Delsarte–Yudin and Cohn–Woo three-point bounds for 60 particles on the sphere S⁶ with the logarithmic repulsion −ln r

N = 60 classical particles lie on the unit sphere in ℝ⁷, and r is the chord between two. The energy E sums −ln r over all 1770 pairs, and E₀ is its minimum.

Bounds are rounded outwards (lower ones down, upper ones up). The percentages that pairs and triples leave or close come from the printed bounds, and shares of the slack are rounded so that they add up.

With t = x·y = 1 − r²/2, a pair has f(t) = −½ ln(2 − 2t). The zonal polynomials of S⁶ are P₁ = t, P₂ = (7t² − 1)/6, P₃ = (3t³ − t)/2, P₄ = (33t⁴ − 18t² + 1)/16, P₅ = (143t⁵ − 110t³ + 15t)/48, P₆ = (143t⁶ − 143t⁴ + 33t² − 1)/32, … By the addition theorem, each structure factor S_k = 1 + (1/30) Σ_pairs P_k(t) is a sum of squares. For h = Σ c_k P_k,
E = 1800 c₀ − 30 h(1) + Σ_pairs (f − h) + 30 Σ_(k≥1) c_k S_k,
so E₀ ≥ 1800 c₀ − 30 h(1) if h ≤ f and c₁, c₂, … ≥ 0.

Where should h touch f? The uniform moments are ⟨t^j⟩ = 0, 1/7, 0, 1/21, 0, 5/231, … If S₁ to S_m vanished, a particle's 59 partners would have Σ t^j = 60⟨t^j⟩ − 1 = −1, 53/7, −1, 13/7, −1, 23/77, … up to j = m. Rule m, the Gauss or Radau quadrature for these sums, puts w partners at each root t of a polynomial. As f's derivatives are nonnegative, its Hermite interpolant there is an h ≤ f. Each has c_k ≥ 0, and proves E₀ ≥ 30 Σ w f. The last column is the rule's own 1 + Σ w P_(m+1)(t), which no real configuration can make negative. All entries are calculated from the unrounded t and w.
m | polynomial | t (w) | f(t) | lower bound | S_(m+1)
1 | 59t + 1 | −0.017 (59) | −0.3550 | −628.4 | −8.8
2 | (t + 1)(203t − 23) | −1 (6.9), 0.113 (52.1) | −0.6931, −0.2864 | −591.3 | −8.7
3 | 182t² + 21t − 23 | −0.418 (26.16), 0.302 (32.84) | −0.5211, −0.1665 | −573.04 | −1.6
4 | (t + 1)(207t² − 4t − 23) | −1 (1.14), −0.324 (29.56), 0.343 (28.3) | −0.6931, −0.4868, −0.1364 | −571.244 | −0.33
5 | 75t³ + 63t² − 11t − 7 | −0.887 (1.95), −0.302 (29.45), 0.349 (27.6) | −0.6640, −0.4785, −0.1322 | −571.113 | 3.2
At m = 6, the rule has a root outside (−1, 1). Rule 5 has S₇ = 1.2, S₈ = −0.089, S₉ = 0.86, S₁₀ = 1.3, S₁₁ = 1.2. Imposing S_k ≥ 0 up to k = 20 gives −571.112.

For an explicit h of degree 5, round the nodes to −0.9, −0.9, −0.3, −0.3, 0.35, 0.35 (doubled where h is tangent). Calculated unrounded and shown to 6 decimals, f's divided differences are
order 0: −0.667501, −0.667501, −0.477756, −0.477756, −0.131182, −0.131182
order 1: 0.263158, 0.316241, 0.384615, 0.53319, 0.769231
order 2: 0.088472, 0.113957, 0.228577, 0.363139
order 3: 0.042474, 0.091696, 0.20702
order 4: 0.039378, 0.092259
order 5: 0.042305
h = −0.667501 + 0.263158(t + 0.9) + 0.088472(t + 0.9)² + 0.042474(t + 0.9)²(t + 0.3) + 0.039378(t + 0.9)²(t + 0.3)² + 0.042305(t + 0.9)²(t + 0.3)²(t − 0.35)
= −0.346883 + 0.498754t + 0.253731t² + 0.185208t³ + 0.126103t⁴ + 0.042305t⁵
= −0.304631 + 0.5669 P₁ + 0.276441 P₂ + 0.145167 P₃ + 0.061141 P₄ + 0.0142 P₅.
Here f − h = (t + 0.9)²(t + 0.3)²(t − 0.35)² f⁽⁶⁾(ξ)/720 ≥ 0, h(1) = 0.75922 and E₀ ≥ −571.12.

Could real particles follow rule 5? Call its shells A, B, C. The polynomials ℓ_a = Σ ℓ_ak P_k that are 1 on shell a and 0 on the others are 0.052 − 0.0646 P₁ + 1.1866 P₂, 0.4371 − 1.4144 P₁ − 2.2531 P₂, 0.5109 + 1.479 P₁ + 1.0666 P₂. Sums of their products would be uniform averages, so a pair in shell c, at t, would carry 60 Σ ℓ_ak ℓ_bk P_k(t)/n_k − ℓ_a(1)δ_bc − ℓ_b(1)δ_ac triangles with the other sides a and b, where n_k = 1, 7, 27 counts harmonics. The table uses the unrounded t and ℓ, and takes each triangle on one of its sides.
ab on c | Gram determinant | count
AA on A | −2.753 | 0.131
AB on A | −1.138 | −0.559
AC on A | −0.146 | 1.377
BB on A | −0.13 | 4.724
BC on A | 0.188 | 25.289
CC on A | −0.245 | 0.932
BB on B | 0.671 | 12.065
BC on B | 0.76 | 16.077
CC on B | 0.592 | 9.847
CC on C | 0.72 | 16.022
The count is negative for AB on A. The count is positive, although a negative determinant forbids the triangle, for AA on A, AC on A, BB on A and CC on A.

For three distinct particles x, y, z let u = x·y, v = x·z, p = y·z − uv and q = (1 − u²)(1 − v²). The zonal polynomials of the azimuths about x become Q₀ = 1, Q₁ = p, Q₂ = (6p² − q)/5, Q₃ = (8p³ − 3pq)/5, Q₄ = (80p⁴ − 48p²q + 3q²)/35, Q₅ = (24p⁵ − 20p³q + 3pq²)/7, … Averaged over triples, M_k[i, j] = 58⟨u^i v^j Q_k⟩ + ⟨u^(i+j) (1 − u²)^k⟩ is positive semidefinite, by the same addition theorem, and the Gram determinant requires q ≥ p². A semidefinite program adds this up to total degree D, and interval arithmetic verifies its bound.
D | moments | nearest shells t (w) with w > 0.06, uncertified | lower bound | seconds
10 | 66 | −1 (0.7), −0.93 (0.4), −0.41 (15.4), −0.2 (15.6), 0.35 (26.9) | −571.065 | 0.4
12 | 101 | …, −0.93 (0.4), −0.41 (14.2), −0.23 (15.6), 0.13 (2.5), 0.36 (25.6) | −571.034 | 2.1
14 | 146 | …, −0.48 (3.5), −0.33 (21.7), −0.1 (5.5), 0.25 (4.6), 0.37 (22.6) | −571.021 | 7.9
16 | 203 | …, −0.36 (23.5), −0.15 (4.4), 0.01 (3.7), 0.33 (14.7), 0.39 (11.6) | −571.011 | 26

The best of 1000 numerical descents has, numerically, 6 kinds of site (18 + 12 + 12 + 12 + 4 + 2), with t from −1 to 0.522. Its verified energy gives −571.011 ≤ E₀ ≤ −570.843. Random positions average −533.62, so the correlation energy (the amount that the upper bound saves) is 37.22. Pairs alone leave 0.72% of the correlation energy. Triples close 17.5% of that at D = 10, 29.0% at D = 12, 33.8% at D = 14 and 37.5% at D = 16, leaving 0.45%.

At D = 12 the gain over pairs (uncertified) falls to 87% without M₀, 47% without M₁, 50% without M₂ and 72% without M₃. It stays above 95% without any one of q ≥ p², M₄ and M₅. These tests don't cover the other constraints. At D = 16, S₁ to S₉ are 0, 0.00011, 0, 0.00087, 0.015, 3.6, 0.12, 1.2, 0.040 in the relaxed optimum (where 0 means under 10⁻⁴) and 0, 0.00035, 0, 0.056, 0, 3.6, 0, 1.2, 0 in the trial. On the trial, the certificate's slack comes from M₃ (29%), penalized triangles (25%), M₂ (23%), M₄ (17%) and smaller terms (6%). No pair's slack can exceed the gap, so interval bounds on it show that a ground state has every r ≥ 0.26.